Bose–Hubbard model on the zigzag chain at filling 3/4

Each site of the infinite zigzag chain (short bonds join i to i + 1, and long bonds i to i + 2) holds any number of bosons, n = b†b. A site has 2 short bonds and 2 long bonds.
H = −Σ_short K_ij − ½ Σ_long K_ij + Σ u_i, with K_ij = b_i†b_j + h.c. and u = 15n(n − 1).
Bound e, the lowest energy per site at mean density ⟨n⟩ = 3/4.

Bounds and percentage ranges are rounded outwards (lower ends down, upper ends up). Gaps and other percentages come from the printed numbers.

Anderson's bound writes H as a sum of overlapping cluster Hamiltonians h, each at least its lowest level. A chemical potential handles the density: replacing u by v = u − 1.84n shifts e by −1.38. Each h conserves N = Σ n, so small N can be diagonalized (levels at or near the minimum are rounded down, to certified floors). For the tail of large N, h is bounded by a sum of one-site floors, since ±K_ij ≤ n_i + n_j.
A short bond has h = −K₁₂ + (1/3)(v₁ + v₂). On |1, 1⟩, |2, 0⟩ (symmetrized) it is [−92/75, −2; −2, 658/75]. For N = 0…2 the lowest levels are 0, −1.6134, −1.612. For whole n the floor is 5n² − (496/75)n ≥ 8n − 721/75 on each end, so h ≥ 8N − 1442/75, which is at least 4.7733 from N = 3 on.
A long bond has 1/2 times the h of a short bond.
So e ≥ 1.38 − 1.6134 − 0.8067 ≥ −1.041.

For the star of bonds around a site, let h be 0.5u − 0.81n at the centre, plus the mean of 0.35u − 0.38n − K over its 2 short neighbours, plus the mean of 0.15u − 0.07n − 0.5K over its 2 long neighbours. For N = 0…6 the lowest levels are 0, −1.34, −1.706, −1.8478, −1.847, −1.599, 0.546. For whole n the floor is 7.5n² − 9.81n ≥ 2n − 4.31 on the centre, 2.625n² − 3.315n ≥ 2n − 2.69 on each of 2 tips and 1.125n² − 1.41n ≥ 2n − 2.32 on each of 2 tips, so h ≥ 2N − 14.33, which is at least −0.33 from N = 7 on. The stars add up to H with u replaced by u − 1.26n, so e ≥ 0.945 − 1.8478 ≥ −0.903.

Trial states bound e from above. The best Gutzwiller product of one-site states that was found has probabilities P(0), P(1), … ≈ 0.254, 0.742, 0.004, <0.001, … with |⟨b⟩| = 0.51. From its unrounded amplitudes, on-site energy 0.122 and hopping −0.786 give e ≤ −0.664. Products of clusters of 2 sites, holding 1/2 of the short bonds, give −0.699. Matrix-product states of bond dimension 2, 4, 8 and 12 give −0.776, −0.800, −0.803 and −0.804.

In the table, a cluster's bonds first have equal weights within a class, each with its share of its ends. Then each u, n and bond gets its own weight. The chemical potential is optimized for every entry. Sectors up to the listed N (lower for a row's smaller clusters) are certified one by one, on symmetric states, which hold the lowest level by Perron–Frobenius. A double star is a bond and every bond that touches it. A star's rim is the bonds among its tips. 'With all neighbours' adds every adjacent site, and all bonds among them. Gaps from the reweighted bounds to −0.804 are relative to T = 0.974, the size of the hopping energy in the matrix-product state.
clusters | sites | N ≤ | states in the largest sector | e ≥ (equal) | e ≥ (reweighted) | gap | seconds
bonds | 2, 2 | 24 | 13 | −1.039 | −1.039 | 24% | 0.1
triangles | 3 | 6 | 16 | −0.970 | −0.970 | 17% | 0.04
two triangles on one bond | 4 | 7 | 60 | −0.958 | −0.957 | 16% | 0.07
stars | 5 | 8 | 175 | −0.921 | −0.903 | 10% | 0.1
stars with their rims | 5 | 8 | 255 | −0.883 | −0.879 | 7.7% | 0.2
6 consecutive sites | 6 | 10 | 1512 | −0.858 | −0.853 | 5.0% | 0.4
double stars | 6, 7 | 11 | 6216 | −0.875 | −0.857 | 5.4% | 2
triangles with all neighbours | 7 | 11 | 6216 | −0.855 | −0.845 | 4.2% | 1
bonds with all neighbours | 6, 7 | 11 | 6216 | −0.862 | −0.845 | 4.2% | 2
8 consecutive sites | 8 | 12 | 25236 | −0.860 | −0.843 | 4.0% | 6

Once averaged over the lattice's symmetries, a state has the same ⟨n⟩, ⟨u⟩ and ⟨K⟩ throughout each class, and reweighting exploits that. The optimum of the equally weighted 8 consecutive sites has these uncertified averages:
part | averages | its best share of the class's u or K
α: 2 sites of degree 2 | ⟨n⟩ = 0.76, ⟨u⟩ = 0.197 | 0.05
β: 2 sites of degree 3 | ⟨n⟩ = 0.73, ⟨u⟩ = 0.187 | 0.17
γ: 2 sites of degree 4 | ⟨n⟩ = 0.74, ⟨u⟩ = 0.175 | 0.34
δ: 2 sites of degree 4 | ⟨n⟩ = 0.77, ⟨u⟩ = 0.172 | 0.44
2 short bonds α–β | ⟨K⟩ = 0.78 | 0.09
2 long bonds α–γ | ⟨K⟩ = 0.72 | 0.16
2 short bonds β–γ | ⟨K⟩ = 0.75 | 0.25
2 long bonds β–δ | ⟨K⟩ = 0.64 | 0.35
2 short bonds γ–δ | ⟨K⟩ = 0.68 | 0.42
2 long bonds γ–δ | ⟨K⟩ = 0.56 | 0.49
1 short bond δ–δ | ⟨K⟩ = 0.63 | 0.24
After reweighting, ⟨u⟩ = 0.178 on sites, ⟨K⟩ = 0.70 on short bonds and ⟨K⟩ = 0.64 on long bonds. Leaving the weights of n, of u or of the bonds unoptimized gives −0.850, −0.851 or −0.858. With all weights free, also making equivalent sites agree on every P(n) up to n = 4 adds nothing visible. At the reweighted optimum (−0.843) the 8-site cluster has N = 6, and P(n) ≈ 0.256, 0.738, 0.006, <0.001, … on a site of degree 4, against 0.256, 0.739, 0.005, <0.001, … in the matrix-product state. Thus −0.843 ≤ e ≤ −0.804, and the Gutzwiller bound is too high by 14% to 19% of T.

With the hopping scaled by s, using reweighted triangles with all neighbours:
s | e ≥ | Gutzwiller e ≤ | its largest |⟨b⟩|
1/4 | −0.178 | −0.146 | 0.45
1/2 | −0.378 | −0.304 | 0.47
3/4 | −0.600 | −0.476 | 0.49
5/4 | −1.112 | −0.870 | 0.54
3/2 | −1.401 | −1.096 | 0.56
2 | −2.042 | −1.615 | 0.61
As e is concave in s, the true hopping energy at s = 1 is at least (−1.401 + 0.804)/0.5 = −1.194 and at most (−0.804 + 0.378)/0.5 = −0.852.